Counting the bound states of the well e^(−r) + 12r²e^(−3r)

In the continuum in three dimensions, H = −∇² + V(r) (ħ = 1, mass ½), with V(r) = −40(e^(−r) + 12r²e^(−3r)). For E = 0, −10 and −30, limit the number N(ℓ) of levels below E with angular momentum ℓ, and the total Σ(2ℓ + 1)N(ℓ).

Limits and their constants are rounded outwards to the digits shown (lower ones down, upper ones up), before being turned into whole counts. The tables' limits and the percentages come from the printed numbers.

In t = ln r, N(ℓ) counts the levels of −d²/dt² − q below −λ², where λ = ℓ + ½ and q = r²(E − V). At E = 0, q = 40r²e^(−r) + 480r⁴e^(−3r), which peaks at r ≈ 1.5. As q ≤ 47.12 ≤ 7.5², only ℓ ≤ 6 can count (Hardy). Each nodal interval needs its own share of ∫q₊^p dt, where q₊ = max(q, 0) (Bargmann for p = 1, otherwise Glaser–Martin–Grosse–Thirring):
∫q₊ dt = 680/9 ≈ 75.556, times 1/2, gives N ≤ 37.78/λ
∫q₊² dt = 195725/81 ≈ 2416.4, times 3/16, gives N ≤ 453.1/λ³
∫q₊⁴ dt ≈ 3696400, times 945/8192, gives N ≤ 426500/λ⁷
Solvable wells in t, with y ∝ r^b, give both limits. Pöschl and Teller's c + Ay/(1 + y)² has ⌈(√(A + b²/4) − 2√(λ² − c))/b − ½⌉ levels. A negative count means none. Interval arithmetic proves:
(a) Aimed at ℓ = 0, y = (r/1.4)^(5/2) allows q ≥ −1.51 + 188y/(1 + y)², so N ≥ ⌈5.007 − 4√(λ² + 1.51)/5⌉.
(b) Aimed at ℓ = 0, y = (r/1.4)^(5/2) allows q ≤ 0.22 + 200y/(1 + y)², so N ≤ ⌈5.179 − 4√(λ² − 0.22)/5⌉.
The table has the three integral limits that depend on λ, which are to be rounded down, and the lettered ones, which are to be rounded up. Then come the range that all the limits prove, and the true N from a validated node count.
ℓ | p=1 | p=2 | p=4 | (a) | (b) | proved | N
0 | 75.6 | 3630 | 54600000 | 3.94 | 5.05 | 4–6 | 5
1 | 25.2 | 135 | 25000 | 3.45 | 4.04 | 4–5 | 4
2 | 15.2 | 28.999 | 699 | 2.77 | 3.22 | 3–4 | 4
3 | 10.8 | 10.6 | 66.3 | 2.03 | 2.41 | 3 | 3
4 | 8.40 | 4.98 | 11.5 | 1.27 | 1.60 | 2 | 2
5 | 6.87 | 2.73 | 2.81 | 0.49 | 0.80 | 1 | 1
6 | 5.82 | 1.65 | 0.88 | −0.29 | −0.007 | 0 | 0
The total, 87, is bracketed by 4 + 12 + 15 + 21 + 18 + 11 = 81 and 6 + 15 + 20 + 21 + 18 + 11 = 91. For ℓ ≤ 6, Bargmann alone allows 498, and all the integrals 353. Numerically, as λ rises from ½, N drops at λ ≈ 1.2496, 2.5793, 3.8325, 5.0615 and 6.2822. These have Σλ ≈ 19.0051 and Σλ³ ≈ 453.006, which are 50% and 99.98% of their Lieb–Thirring limits, 37.78 and 453.1.

At E = −10, q = 10r²(−1 + 4e^(−r) + 48r²e^(−3r)), which peaks at r ≈ 1.2 and vanishes at 2.01. As q ≤ 30.2 ≤ 5.5², only ℓ ≤ 4 can count. The integrals are about 33.941, 717.49 and 463440, so N ≤ 16.98/λ, 134.6/λ³ and 53470/λ⁷.
Morse's c + A(2y − y²) has ⌈(√A − √(λ² − c))/|b| − ½⌉ levels.
(a) Aimed at ℓ = 3, y = (r/1.2)^(5/4) allows q ≥ −14.03 + 43(2y − y²), so N ≥ ⌈4.745 − 4√(λ² + 14.03)/5⌉.
(b) Aimed at ℓ = 0, y = (r/1.2)² allows q ≥ −0.35 + 30(2y − y²), so N ≥ ⌈2.238 − √(λ² + 0.35)/2⌉.
(c) Aimed at ℓ = 3, y = (r/1.1)⁴ allows q ≤ 6.82 + 104y/(1 + y)², so N ≤ ⌈2.099 − √(λ² − 6.82)/2⌉ for λ² > 6.82.
(d) Aimed at ℓ = 0, y = (r/0.97)³ allows q ≤ 0.17 + 148y/(1 + y)², so N ≤ ⌈3.586 − 2√(λ² − 0.17)/3⌉.
ℓ | p=1 | p=2 | p=4 | (a) | (b) | (c) | (d) | proved | N
0 | 33.96 | 1080 | 6850000 | 1.72 | 1.85 | none | 3.40 | 2–4 | 3
1 | 11.4 | 39.9 | 3130 | 1.51 | 1.43 | none | 2.63 | 2–3 | 2
2 | 6.80 | 8.62 | 87.7 | 1.14 | 0.95 | none | 1.95 | 2 | 2
3 | 4.86 | 3.14 | 8.32 | 0.64 | 0.46 | 0.94 | 1.27 | 1 | 1
4 | 3.78 | 1.48 | 1.44 | 0.06 | −0.04 | 0.27 | 0.60 | 1 | 1
The total, 35, is bracketed by 2 + 6 + 10 + 7 + 9 = 34 and 4 + 9 + 10 + 7 + 9 = 39.

At E = −30, q = 10r²(−3 + 4e^(−r) + 48r²e^(−3r)), which peaks at r ≈ 0.84 and vanishes at 1.23. As q ≤ 10.25 ≤ 3.5², only ℓ ≤ 2 can count. The integrals are about 9.1459, 64.706 and 4773.5, so N ≤ 4.573/λ, 12.14/λ³ and 550.7/λ⁷.
(a) Aimed at ℓ = 0, y = (r/0.87)^(5/2) allows q ≥ 10(2y − y²), so N ≥ ⌈0.764 − 2λ/5⌉.
(b) Aimed at ℓ = 2, y = (r/0.81)⁴ allows q ≤ 1.28 + 36.8y/(1 + y)², so N ≤ ⌈1.097 − √(λ² − 1.28)/2⌉ for λ² > 1.28.
(c) Aimed at ℓ = 0, y = (r/0.7)⁴ allows q ≤ 0.17 + 56y/(1 + y)², so N ≤ ⌈1.437 − √(λ² − 0.17)/2⌉.
ℓ | p=1 | p=2 | p=4 | (a) | (b) | (c) | proved | N
0 | 9.15 | 97.2 | 70500 | 0.56 | none | 1.30 | 1–2 | 1
1 | 3.05 | 3.60 | 32.3 | 0.16 | 0.61 | 0.72 | 1 | 1
2 | 1.83 | 0.78 | 0.91 | −0.24 | −0.01 | 0.21 | 0 | 0
The total, 4, is bracketed by 1 + 3 = 4 and 2 + 3 = 5.